Klein–Gordon levels of a spinless particle in the Hulthén potential, from both sides

In the continuum in three dimensions (ħ = c = 1, unit mass), (E − V)²ψ = (1 − ∇²)ψ with V = −0.06/(e^(0.05r) − 1). The less singular solution is taken at r = 0. Bound the lowest positive E for ℓ = 1, ℓ = 2 and ℓ = 3. Errors are relative to the binding energy 1 − E.

Bounds are rounded outwards (lower ones down, upper ones up). Errors come from the printed numbers.

In each sector, and for any φ(r), completing a square gives 1 − ∇² ≥ M = 1 + φ′ + (2ℓ + 2)φ/r − φ². A solution needs (E − V)² ≥ M somewhere, and V ≤ 0, so E ≥ inf L with L = V + √M. From above, a trial energy E < 1 is at or above the level once ⟨(E − V)²⟩ ≥ 1 + ⟨p²⟩ in some state, so any reduced radial function u gives E ≤ ⟨V⟩ + √(1 + ⟨p²⟩ − ⟨V²⟩ + ⟨V⟩²). From a simple start, and with coefficients from convex optimization, each step adds the term that does best and can be rounded and proved in interval arithmetic, with near ties going to the shorter formula. A few of the others, picked by rank, are compared with it, using unrounded and uncertified optima. The tables give L at a few radii, the lower bound's error, and the time to round and prove it. Errors are measured from the middle of a validated node count's interval.

Take ℓ = 1. As V ≥ −1.2/r, N = ½ + √(2.25 − 1.44) ≈ 1.40000 gives E ≥ N/√(N² + 1.44) ≥ 0.759 (14%).
1. With φ = 0.65/r + 0.622, M = 1.5275/r² + 1.6794/r + 0.613116 and L ≥ 0.7824, tightest at r ≈ 1.4 and ∞.
2. Adding r/(10 + r) removes 85% of the error. That gain would be 96% as large with e^(−0.1r) and 51% with e^(−r). With φ = 0.6/r + 0.656 − 0.04r/(10 + r), M = 1.44/r² + 1.8368/r + 0.569664 − 0.152/(10 + r) + 0.05248r/(10 + r) + 0.04r/(10 + r)² − 0.0016r²/(10 + r)² and L ≥ 0.78768, tightest at r ≈ 2.0 and ∞.
3. Adding r e^(−0.1r) removes 97% of the error. That gain would be 99% as large with e^(−0.2r) and 53% with 1/√r. With φ = 0.6001/r + 0.65007 − 0.0352r/(10 + r) + 0.00326r e^(−0.1r), φ′ + 4φ/r = 1.8003/r² + 2.60028/r − 0.0704(25 + 2r)/(10 + r)² + 0.000326(50 − r)e^(−0.1r) and L ≥ 0.788578, tightest at r ≈ 0.74 and 3.1.
4. Adding r/√(25 + r²) removes 71% of the error. That gain would be 99% as large with r/(25 + r²) and 25% with r e^(−5r). With φ = 0.60026/r + 0.64964 − 0.023r/(10 + r) + 0.00501r e^(−0.1r) − 0.01205r/√(25 + r²), φ′ + 4φ/r = 1.80078/r² + 2.59856/r − 0.046(25 + 2r)/(10 + r)² + 0.000501(50 − r)e^(−0.1r) − 0.01205(125 + 4r²)/(25 + r²)^(3/2) and L ≥ 0.788599, tightest at r ≈ 0.67, 2.6 and 4.9.
A node count gives 0.78860757 < E < 0.78860759.
step | L(0.4) | L(1.2) | L(2.3) | L(4.1) | L(7) | error | time
1 | 0.8192 | 0.7828 | 0.7852 | 0.7916 | 0.7971 | 2.9% | 60 ms
2 | 0.79144 | 0.78832 | 0.78772 | 0.78914 | 0.79214 | 0.44% | 0.1 s
3 | 0.788607 | 0.788587 | 0.788587 | 0.788599 | 0.788980 | 0.014% | 0.3 s
4 | 0.7886352 | 0.7886078 | 0.7885997 | 0.7886010 | 0.7886620 | 0.0041% | 0.5 s
u = r² e^(−0.89r) has ⟨p²⟩ = 0.7921, ⟨V⟩ ≈ −0.50470 and ⟨V²⟩ ≈ 0.34963, so the root is about 1.30276 and E ≤ 0.7981 (4.5%). u = r^1.41 e^(−0.654r) has ⟨p²⟩ ≈ 0.90170040, ⟨V⟩ ≈ −0.52732537 and ⟨V²⟩ ≈ 0.44807884, so the root is about 1.31593830 and E ≤ 0.7886130 (0.0026%). The Schrödinger level, near 0.8490 with its rest mass, is too high by about 29%.

Take ℓ = 2. As V ≥ −1.2/r, N = ½ + √(6.25 − 1.44) ≈ 2.69317 gives E ≥ N/√(N² + 1.44) ≥ 0.9134 (48%).
1. With φ = 0.7/r + 0.348, M = 3.01/r² + 1.6008/r + 0.878896 and L ≥ 0.9371, tightest at r ≈ 5.6 and ∞.
2. Adding r e^(−0.1r) removes 92% of the error. That gain would be 99% as large with r/(100 + r²). With φ = 0.45/r + 0.337 + 0.0132r e^(−0.1r), M = 2.0475/r² + 1.7187/r + 0.886431 + 0.08052e^(−0.1r) − 0.0102168r e^(−0.1r) − 0.00017424r²e^(−0.2r) and L ≥ 0.94116, tightest at r ≈ 4.1 and 9.6.
3. Adding r e^(−0.5r) removes 68% of the error. That gain would be 79% as large with e^(−r). With φ = 0.36/r + 0.337 + 0.01486r e^(−0.1r) + 0.0253r e^(−0.5r), φ′ + 6φ/r = 1.8/r² + 2.022/r + 0.001486(70 − r)e^(−0.1r) + 0.01265(14 − r)e^(−0.5r) and L ≥ 0.9414, tightest at r ≈ 2.4, 4.7 and 8.9.
A node count gives 0.941511373 < E < 0.941511374.
step | L(2) | L(4.6) | L(7.3) | L(11) | L(20) | error | time
1 | 0.9889 | 0.9381 | 0.9383 | 0.9425 | 0.9482 | 7.5% | 50 ms
2 | 0.94818 | 0.94123 | 0.94129 | 0.94123 | 0.94460 | 0.60% | 0.1 s
3 | 0.94146 | 0.94141 | 0.94142 | 0.94149 | 0.94459 | 0.19% | 0.2 s
u = r³ e^(−0.45r) has ⟨p²⟩ = 81/400 = 0.2025, ⟨V⟩ ≈ −0.151937 and ⟨V²⟩ ≈ 0.029466, so the root is about 1.093672 and E ≤ 0.94174 (0.39%). u = r^2.68 e^(−0.4r) has ⟨p²⟩ ≈ 0.201013282, ⟨V⟩ ≈ −0.151084087 and ⟨V²⟩ ≈ 0.030073513, so the root is about 1.092596069 and E ≤ 0.94151199 (0.0011%).

Take ℓ = 3. As V ≥ −1.2/r, N = ½ + √(12.25 − 1.44) ≈ 3.78786 gives E ≥ N/√(N² + 1.44) ≥ 0.9533 (131%).
1. With φ = 1.2/r + 0.214, M = 6.96/r² + 1.1984/r + 0.954204 and L ≥ 0.9767, tightest at r ≈ 11 and ∞.
2. Adding r e^(−0.05r) removes 93% of the error. That gain would be 99.7% as large with r/(400 + r²). With φ = 0.64/r + 0.2 + 0.00873r e^(−0.05r), M = 4.0704/r² + 1.344/r + 0.96 + 0.0673956e^(−0.05r) − 0.0039285r e^(−0.05r) − 0.0000762129r²e^(−0.1r) and L ≥ 0.97954, tightest at r ≈ 8.9 and 21.
3. Adding r/(50 + r) removes 79% of the error. That gain would be 99% as large with e^(−0.5r). With φ = 0.26/r + 0.286 + 0.00271r e^(−0.05r) − 0.086r/(50 + r), φ′ + 8φ/r = 1.82/r² + 2.288/r + 0.0001355(180 − r)e^(−0.05r) − 0.172(225 + 4r)/(50 + r)² and L ≥ 0.979706, tightest at r ≈ 15.
A node count gives 0.97975101 < E < 0.97975102.
step | L(5) | L(9.5) | L(14) | L(20) | L(30) | error | time
1 | 1.0021 | 0.9772 | 0.9778 | 0.9807 | 0.9837 | 15% | 60 ms
2 | 0.98359 | 0.97957 | 0.97968 | 0.97955 | 0.98009 | 1.0% | 0.1 s
3 | 0.979901 | 0.979726 | 0.979709 | 0.979757 | 0.980184 | 0.22% | 0.3 s
u = r⁴ e^(−0.31r) has ⟨p²⟩ = 0.0961, ⟨V⟩ ≈ −0.06658677 and ⟨V²⟩ ≈ 0.00559786, so the root is about 1.04639187 and E ≤ 0.979806 (0.27%). u = r^3.67 e^(−0.28r) has ⟨p²⟩ ≈ 0.09323305, ⟨V⟩ ≈ −0.06522980 and ⟨V²⟩ ≈ 0.00549925, so the root is about 1.04498264 and E ≤ 0.9797529 (0.0093%).

Without the node counts, the best bounds above put the steps from one of these levels to the next between 0.15278 and 0.15292, and between 0.03819 and 0.03836.